Casimir inequalities for a spin-½ Heisenberg strip with four sites, one hexagon, one octagon and one pendant spin per cell

Each cell n ∈ ℤ has spins aₙ, bₙ, cₙ and dₙ of length ½ (ħ = 1), and

H = Σₙ [aₙ·bₙ − 2 aₙ·aₙ₊₁ + bₙ·cₙ + cₙ·dₙ + cₙ·cₙ₊₁].

Bound the ground-state energy per cell, e, in exact rationals by adding angular momenta.

Bounds and percentage ranges are rounded outwards (lower ends down, upper ends up), but a fraction's decimal after ≈ is rounded to the nearest. The gap and percentages come from the printed bounds.

Averaged over n, let x = ⟨aₙ·bₙ⟩, y = ⟨aₙ·aₙ₊₁⟩, z = ⟨bₙ·cₙ⟩, u = ⟨cₙ·dₙ⟩ and v = ⟨cₙ·cₙ₊₁⟩, so that e = x − 2y + z + u + v. A block here is two groups of spins, with one coupling inside each and one between them. The pairs in a group of total length A add up to [A(A + 1) − Σs(s + 1)]/2, and groups of lengths A ≥ B have a scalar product in [−B(A + 1), AB]. A block's lowest level, averaged over its images under the lattice's symmetries, is a linear inequality on the means, and a linear program combines these.

Single bonds give x ≥ −3/4, y ≤ 1/4, z ≥ −3/4, u ≥ −3/4 and v ≥ −3/4, so e ≥ −3/4 − 1/2 − 3/4 − 3/4 − 3/4 = −7/2 = −3.5.

Blocks of three spins:
- b₁·(a₁ + c₁) ≥ −½×(1 + 1), so x + z ≥ −1 (the last optimum had −3/2).
- c₁·(d₁ + c₂) ≥ −½×(1 + 1), so u + v ≥ −1 (was −3/2).
Then e = (x + z) − 2y + (u + v) ≥ −1 − 1/2 − 1 = −5/2 = −2.5. An optimal point is x = −3/4, y = 1/4, z = −1/4, u = −3/4, v = −1/4. Such blocks of four, five or six gain nothing in x, y, z, u and v alone.

Bring in the uncoupled p = ⟨aₙ·cₙ⟩ and q = ⟨aₙ·cₙ₊₁ + cₙ·aₙ₊₁⟩/2, which must cancel in the end:
- (a₁ + b₁ + c₁)² ≥ 3/4 (spin ½ or more) puts its three pairs' sum at or above (3/4 − 3×3/4)/2, so x + z + p ≥ −3/4.
- With c₁ + a₂ of length 0 or 1, −2 a₁·(c₁ + a₂) + c₁·a₂ is at least 0 − 3/4 = −3/4 or −1 + 1/4 = −3/4, so −2y − 2p + q ≥ −3/4.
- With c₁ + c₂ of length 0 or 1, −2 a₂·(c₁ + c₂) + c₁·c₂ is at least 0 − 3/4 = −3/4 or −1 + 1/4 = −3/4, so v − 2p − 2q ≥ −3/4.
Then e = (x + z + p) − (4/3)y + (1/3)(−2y − 2p + q) + (1/6)u + (5/6)(u + v) + (1/6)(v − 2p − 2q) ≥ −3/4 − 1/3 − 1/4 − 1/8 − 5/6 − 1/8 = −29/12 ≈ −2.4167. An optimal point is x = −2/3, y = 1/4, z = −1/4, u = −3/4, v = −1/4, p = 1/6, q = 1/12.

Bring in the uncoupled r = ⟨aₙ·dₙ₊₁ + dₙ·aₙ₊₁⟩/2 and t = ⟨cₙ·dₙ₊₁ + dₙ·cₙ₊₁⟩/2, which must cancel in the end:
- c₂·(c₁ + d₂ + c₃) ≥ −½×(3/2 + 1), so u + 2v ≥ −5/4.
- (c₁ + d₁ + c₂)² ≥ 3/4 (spin ½ or more) puts its three pairs' sum at or above (3/4 − 3×3/4)/2, so u + v + t ≥ −3/4.
- With c₁ + d₁ of length 0 or 1, −2 a₂·(c₁ + d₁) + c₁·d₁ is at least 0 − 3/4 = −3/4 or −1 + 1/4 = −3/4, so u − 2q − 2r ≥ −3/4.
- With d₁ + a₂ of length 0 or 1, −2 c₂·(d₁ + a₂) + d₁·a₂ is at least 0 − 3/4 = −3/4 or −1 + 1/4 = −3/4, so −2p + r − 2t ≥ −3/4.
Then e = (x + z + p) − (3/2)y + (1/4)(−2y − 2p + q) + (1/4)(u + v) + (1/8)(u + 2v) + (1/2)(u + v + t) + (1/8)(u − 2q − 2r) + (1/4)(−2p + r − 2t) ≥ −3/4 − 3/8 − 3/16 − 1/4 − 5/32 − 3/8 − 3/32 − 3/16 = −19/8 = −2.375. An optimal point is x = −3/4, y = 1/4, z = −1/8, u = −3/4, v = −1/4, p = 1/8, q = 0, r = 0, t = 1/4.

All two-group blocks of up to six among nine consecutive spins (ordered a₁, b₁, c₁, d₁, a₂, …), with 26 unknowns, give e ≥ −7/3 ≈ −2.3333 from 13 inequalities, a separate certificate that is not printed. The uncoupled p, q, r and t were picked with hindsight, by trying subsets of the means in this program's certificate.

From above, take products of blocks in which two groups at full length are coupled to their least total spin. The projection theorem gives the moments, and a bond between blocks has their product. Periods of 1 and 2 cells were searched.
- Single spins, repeated every two cells: point a₁, c₁, a₂, d₂ up and b₁, d₁, b₂, c₂ down. Then x = −1/4, y = 1/4, z = (−1/4 + 1/4)/2 = 0, u = −1/4 and v = −1/4, so e ≤ −5/4 = −1.25.
- Pairs, repeated every cell: couple c₁ with d₁ to a singlet, so that ⟨c₁·d₁⟩ = −3/4; point a₁ up and b₁ down. Then x = −1/4, y = 1/4, z = 0, u = −3/4 and v = 0, so e ≤ −3/2 = −1.5.
- Up to five spins, repeated every cell: couple b₁ + d₁ (spin 1) with c₁ to total spin ½, pointing down, so that, for example, ⟨b₁·c₁⟩ = −1/2, ⟨bᶻ₁⟩ = −1/3 and ⟨cᶻ₁⟩ = 1/6; point a₁ up. Then x = −1/6, y = 1/4, z = −1/2, u = −1/2 and v = 1/36, so e ≤ −59/36 ≈ −1.6389.

Numerically, locally translation-invariant density matrices on 11 spins certify e ≥ −1.985 (0.9 s for the best cluster tried), and a matrix-product state of bond dimension 32 certifies e ≤ −1.935 (1 s). The gap between the rational bounds −7/3 (from all two-group blocks) and −59/36 is 0.694, about 36% of |e| ≈ 1.935. By the numerical bounds, the rational lower bound's own error is 50 to 58% of that gap.

The matrix-product state has x = −0.554, y = 0.186, z = −0.221, u = −0.609, v = −0.180, p = 0.109, q = 0.022, r = −0.050 and t = 0.135 (uncertified). Its excess over −19/8 is the sum of each inequality's slack times its multiplier:

inequality | slack | multiplier | product
x + z + p ≥ −3/4 | 0.084 | 1 | 0.084
y ≤ 1/4 | 0.064 | 3/2 | 0.096
−2y − 2p + q ≥ −3/4 | 0.182 | 1/4 | 0.046
u + v ≥ −1 | 0.211 | 1/4 | 0.053
u + 2v ≥ −5/4 | 0.281 | 1/8 | 0.035
u + v + t ≥ −3/4 | 0.096 | 1/2 | 0.048
u − 2q − 2r ≥ −3/4 | 0.197 | 1/8 | 0.025
−2p + r − 2t ≥ −3/4 | 0.212 | 1/4 | 0.053

These products, from the rounded means, add up to 0.440.